Density-matrix conditions for an 11-site piece of the triangular lattice in the extended Hubbard model

The sites, with one orbital each, lie on a triangular grid:

 1   2       3   4   5
   6   7   8       9
10  11

The 15 nearest-neighbour bonds are 1–2, 3–4–5, 6–7–8, 10–11, 1–6, 2–6, 2–7, 3–8, 4–9, 5–9, 6–10, 6–11 and 7–11. The Hamiltonian is H = −t Σ hᵢⱼ + U Σ nᵢ↑nᵢ↓ + V Σ (nᵢ − 1)(nⱼ − 1), where hᵢⱼ = Σσ (c†ᵢσ cⱼσ + h.c.) hops along a bond. Here t = 1, U = 3 and V = 1 on the bonds, so energies are in units of t.

We bound E₀, the lowest energy of this finite lattice model with 10 electrons and any spin, by minimizing ⟨H⟩ under conditions that every two-electron density matrix obeys. The dual solutions are verified in interval arithmetic.

Bounds are rounded outwards (lower ones down, upper ones up). Gaps, gains and their percentages come from the printed numbers.

The one-electron levels are −3.289, −2.218, −1.208, −1, −0.195, 0.683, 1 (twice), 1.519, 1.605 and 2.102, so 10 free electrons close a shell below a gap of 0.878. The best determinant found gives E₀ ≤ −11.021 and a Lanczos vector of spin 0 over 213,444 determinants gives E₀ ≤ −11.770, a correlation energy of 0.749.

Averaged over spin rotations and the four permutations of the sites that preserve H, the one- and two-electron density matrices have 1645 distinct entries, which fix ⟨H⟩ and are tied by ⟨Σnᵢ⟩ = 10 and ⟨c†c(Σnᵢ − 10)⟩ = 0. Condition D asks for ⟨A†A⟩ ≥ 0 for every combination A of products cc, which gives blocks of 66 singlet and 55 triplet pairs. Alone, it lets all 45 electron pairs take the ground state of two electrons with the one-body terms divided by 9, after the products of charges are expanded. That energy is at least −1.3107 for a singlet and −1.3106 for a triplet, so E₀ ≥ 15 + 45×(−1.3107) = −43.9815. This puts 5.17 electrons in one orbital.

Q does the same for c†c†, and G for c†c less a constant, with 121 charge and 121 spin operators. T1 and T2 ask for ⟨A†A + AA†⟩ ≥ 0 with A made of ccc or of c†cc, in which three-electron terms cancel. Here their terms lie on at most two sites or on one of the 21 connected triples. Symmetry splits the blocks further.

conditions | largest block | seconds | E₀ ≥ | gap/correlation energy
DQ | 40 | 2.5 | −15.591 | 510%
DG | 69 | 3.1 | −12.088 | 42%
DQG | 69 | 4.9 | −12.042 | 36%
DQG + T1 | 85 | 6.4 | −11.952 | 24%
DQG + T2 terms within a bond | 69 | 5.4 | −12.042 | 36%
DQG + T2 terms on any two sites | 191 | 6.6 | −11.984 | 29%
DQG + T1 + T2 | 263 | 15 | −11.882 | 15%

The optima found violate the missing conditions by these lowest eigenvalues, for A with a unit vector of coefficients over distinct products of spin orbitals.

optimum | Q (singlet, triplet) | G (charge, spin) | T1 (spin ½, 3/2) | T2 (spin ½, 3/2)
D | −4.0, −4.0 | −20, −21 | −4.0, −1.5 | −12, −12
DQ | imposed | −1.8, −1.1 | −0.44, −0.44 | −1.8, −1.1
DG | −0.054, −0.0045 | imposed | −0.023, −0.0069 | −0.033, −0.014
DQG | imposed | imposed | −0.013, −0.0088 | −0.019, −0.012
DQG + T1 | imposed | imposed | imposed | −0.0085, −0.0068

A most violated T2 operator at the DQG optimum has 2%, 68% and 30% of its weight on one, two and three sites. Of the 0.160 that T1 and T2 gain together, T1 alone brings 56% and T2 within bonds 0%. Taking one block out of DQG lowers its unrounded bound by 3.463 for G's charge block, 0.221 for G's spin block, 0.053 for D's singlets, 0.043 for Q's singlets and 0.016 for D's triplets, and by under 0.001 for Q's triplets. Some of the uncertified optimal moments compare with the symmetry-averaged trial state's as follows.

moment | DQ | DQG | all five | trial state
⟨n₁⟩ | 0.964 | 0.972 | 0.971 | 0.973
⟨n₂⟩ | 0.951 | 0.842 | 0.832 | 0.821
⟨n₃⟩ | 0.970 | 1.088 | 1.096 | 1.119
⟨n₄⟩ | 0.841 | 0.870 | 0.873 | 0.866
⟨n₅⟩ | 0.741 | 0.830 | 0.835 | 0.839
⟨n₁↑n₁↓⟩ | 0.009 | 0.146 | 0.156 | 0.164
⟨n₂↑n₂↓⟩ | 0.009 | 0.102 | 0.114 | 0.119
⟨n₃↑n₃↓⟩ | 0.089 | 0.219 | 0.239 | 0.258
⟨n₄↑n₄↓⟩ | 0.069 | 0.115 | 0.139 | 0.142
⟨n₅↑n₅↓⟩ | 0.033 | 0.096 | 0.102 | 0.107
⟨h₁₂⟩ | 0.166 | 1.253 | 1.269 | 1.304
⟨h₁₆⟩ | 0.176 | 0.951 | 0.962 | 0.972
⟨h₂₆⟩ | 0.156 | 0.821 | 0.834 | 0.845
⟨h₂₇⟩ | 0.162 | 0.768 | 0.767 | 0.754
⟨h₃₄⟩ | 0.619 | 1.206 | 1.269 | 1.303
⟨S₁·S₂⟩ | −0.033 | −0.245 | −0.241 | −0.243
⟨S₁·S₆⟩ | −0.036 | −0.135 | −0.124 | −0.119
⟨S₂·S₆⟩ | −0.028 | −0.087 | −0.077 | −0.072
⟨S₂·S₇⟩ | −0.025 | −0.098 | −0.083 | −0.071
natural occupation 4 | 1.047 | 1.909 | 1.906 | 1.923
natural occupation 5 | 1.005 | 1.814 | 1.846 | 1.905
natural occupation 6 | 0.876 | 0.107 | 0.096 | 0.068
natural occupation 7 | 0.825 | 0.090 | 0.086 | 0.061

As the electron number N varies, the first three rungs give these lower bounds.

N | best determinant | trial spin | E₀ ≤ | DQ | DG | DQG | last gap/correlation energy
6 | −10.128 | 1 | −10.418 | −11.362 | −10.534 | −10.527 | 38%
7 | −11.336 | 1/2 | −11.812 | −13.323 | −12.030 | −11.965 | 32%
8 | −12.093 | 0 | −12.734 | −14.667 | −12.903 | −12.878 | 22%
9 | −11.966 | 1/2 | −12.592 | −15.366 | −12.866 | −12.836 | 39%
10 | −11.021 | 0 | −11.770 | −15.591 | −12.088 | −12.042 | 36%
11 | −9.097 | 1/2 | −9.912 | −15.164 | −10.387 | −10.294 | 47%
12 | −6.736 | 0 | −7.391 | −12.374 | −8.115 | −7.916 | 80%